Exactly solvable pieces for the spin-1/2 Heisenberg model on the pendant-spin face-centred cubic lattice, J = (1, 1)

Spins 1/2 sit on the infinite face-centred cubic lattice with one extra site hanging from every site. Its 3D cell has two sites (A, B), and A(1,0,0) is A shifted by (1,0,0) cells. Each cell's seven bonds form two symmetry classes:
class 1, J₁ = 1: A–A(1,0,0), A–A(0,1,0), A–A(0,0,1), A–A(1,−1,0), A–A(1,0,1), A–A(0,1,1) (making a connected net)
class 2, J₂ = 1: A–B (to the pendant sites, making dimers)
H = Σ J Sᵢ·Sⱼ counts each bond once, with ħ = 1. Bound the ground-state energy per site, e.

Decimal bounds are rounded outwards (lower ones down, upper ones up). Gaps and percentages come from the printed numbers.

Let cₖ be the mean of ⟨S·S⟩ over class k. The classes have 3 and 1/2 bonds per site, so e = 3c₁ + (1/2)c₂. An operator inequality on a small piece, averaged over its symmetry copies, constrains c₁ and c₂ in any state. Minimizing e under such constraints gives a lower bound. A piece's sites are numbered as listed, and a sum of spins shares its letter with its quantum number.

Single bonds allow −3/4 ≤ c₁, c₂ ≤ 1/4, so e ≥ −21/8, with the optimum c = (−3/4, −3/4).

Stars.
(a) On the three-arm star {A, B, A(1,0,0), A(−1,0,0)}, K = S₂+S₃+S₄ and T = S₁+K give S₁·K = (1/2)T(T+1) − (1/2)K(K+1) − 3/8, with minimum −5/4 at (K, T) = (3/2, 1) (next −3/4 at (1/2, 0), then 1/4 at (1/2, 1)). Its bonds 1–3, 1–4 (class 1) and 1–2 (class 2) give 2c₁ + c₂ ≥ −5/4, which the last optimum's −9/4 violates.
(b) On the 13-arm star {A, B, A(1,0,0), A(−1,0,0), A(0,1,0), A(0,−1,0), A(0,0,1), A(0,0,−1), A(1,−1,0), A(−1,1,0), A(1,0,1), A(−1,0,−1), A(0,1,1), A(0,−1,−1)}, K = S₂+…+S₁₄ and T = S₁+K give S₁·K = (1/2)T(T+1) − (1/2)K(K+1) − 3/8, with minimum −15/4 at (K, T) = (13/2, 6) (next −13/4 at (11/2, 5), then −11/4 at (9/2, 4)). Its twelve class-1 and one class-2 bonds give 12c₁ + c₂ ≥ −15/4, which the last optimum's −39/4 violates.
By (a) and (b), e = (3/10)(2c₁ + c₂) + (1/5)(12c₁ + c₂) ≥ −3/8 − 3/4 = −9/8, now at c = (−1/4, −3/4).

Simplices.
(c) On the triangle {A, A(1,0,0), A(0,0,−1)}, T = S₁+S₂+S₃ gives S₁·S₂ + S₁·S₃ + S₂·S₃ = (1/2)T(T+1) − 9/8, with minimum −3/4 at T = 1/2 (next 3/4 at 3/2). Its three bonds of class 1 give 3c₁ ≥ −3/4, which the last optimum's −3/4 just meets.
They gain nothing, as c = (−1/4, −3/4) still satisfies the one inequality kept for these pieces.

Complete multipartite pieces gain nothing, as c = (−1/4, −3/4) still satisfies the one inequality kept for these pieces: 8c₁ ≥ −2, from equal weights on the square pyramid {A(1,0,0), A, A(1,1,1), A(0,1,0), A(1,0,1)}.

Pieces with weighted inner bonds.
(d) On the tailed triangle {A, B, A(1,0,0), A(0,1,0)}, K = S₃+S₄, L = S₂+K and T = S₁+L give 2S₁·L + S₃·S₄ = T(T+1) − L(L+1) + (1/2)K(K+1) − 3/2, with minimum −9/4 at (K, L, T) = (0, 1/2, 0) and (1, 3/2, 1) (next −5/4 at (1, 1/2, 0)). Its bonds 1–3, 1–4, 3–4 (class 1) and 1–2 (class 2), counted with their weights, give 5c₁ + 2c₂ ≥ −9/4, which the last optimum's −11/4 violates.
(e) On the 6-site piece {A, A(1,0,0), A(0,1,0), A(0,0,−1), A(1,−1,0), A(1,0,1)}, K = S₁+S₂, L = S₃+S₄+S₅+S₆ and T = K+L give K·L + 3S₁·S₂ = (1/2)T(T+1) − (1/2)L(L+1) + K(K+1) − 9/4, with minimum −9/4 at (K, L, T) = (0, 0, 0), (0, 1, 1), (0, 2, 2) and (1, 2, 1) (next −5/4 at (1, 1, 0)). Its nine bonds of class 1, counted with their weights, give 11c₁ ≥ −9/4, which the last optimum's −11/4 violates.
By (d) and (e), e = (1/4)(5c₁ + 2c₂) + (7/44)(11c₁) ≥ −9/16 − 63/176 = −81/88, now at c = (−9/44, −27/44).

Trial states give upper bounds.
Put B down and A up, reversing with each step along the second or third axis. Then 4 of 6 and 1 of 1 bonds are antiparallel, so c = (−1/12, −1/4) and e ≤ −3/8 = −0.375.
On each antiparallel bond, with i up and j down, now apply exp(−2iθ SˣᵢSʸⱼ), and write s = sin θ, u = cos θ. These gates commute, and a partner of spin S shortens a site's mean spin by u^(2S). Summing 2S over a site's partners gives m = 9 (A) and 1 (B). With g = uᵐ⁻¹, a gated bond's ⟨S·S⟩ is multiplied by gᵢgⱼ + s(gᵢ + gⱼ), and any other's by u^(2S) for each partner that its ends don't share:
  c₁ = (1/12)u¹⁰ − (1/6)u¹⁶ − (1/3)su⁸
  c₂ = −(1/4)u⁸ − (1/4)s − (1/4)su⁸
At s = 0.17, c ≈ (−0.11024, −0.30262) and e ≤ −0.4820.
Or isolate the bond {A, B}, repeated in every cell. Rotation-averaged ground states make all other bonds vanish. So e ≤ (−3/4)/2 = −3/8 = −0.375.

Each row keeps the pieces above it, except in the last column. Gaps run from the exact fractions above to the −0.4820 of the gated state, relative to its magnitude.
pieces added | inequalities kept for these pieces (the strongest for each left side) | e ≥ | gap | e ≥ from these and single bonds
single bonds | 4 | −2.6250 | 445% | −2.6250
stars | 4 | −1.1250 | 133% | −1.1250
simplices | 1 | −1.1250 | 133% | −1.1250
complete multipartite pieces | 1 | −1.1250 | 133% | −1.1250
pieces with weighted inner bonds | 4 | −0.9205 | 91% | −0.9205
The last column also rests on:
  for simplices, e = (1/2)c₂ + (3c₁) ≥ −3/8 − 3/4 = −9/8
  for complete multipartite pieces, e = (1/2)c₂ + (3/8)(8c₁) ≥ −3/8 − 3/4 = −9/8
Of the inequalities kept in all rows together, four aren't printed above, as no bound in the table needs them.

So −0.9205 ≤ e ≤ −0.4820. The gated state leaves slack 1.0936 in (d) and 1.0374 in (e). Multiplied by 1/4 and 7/44, that is 62% and 38% of the gap of 0.4385. With e ≤ −0.4820, single bonds and the lettered inequalities force −0.205 ≤ c₁ ≤ −0.035.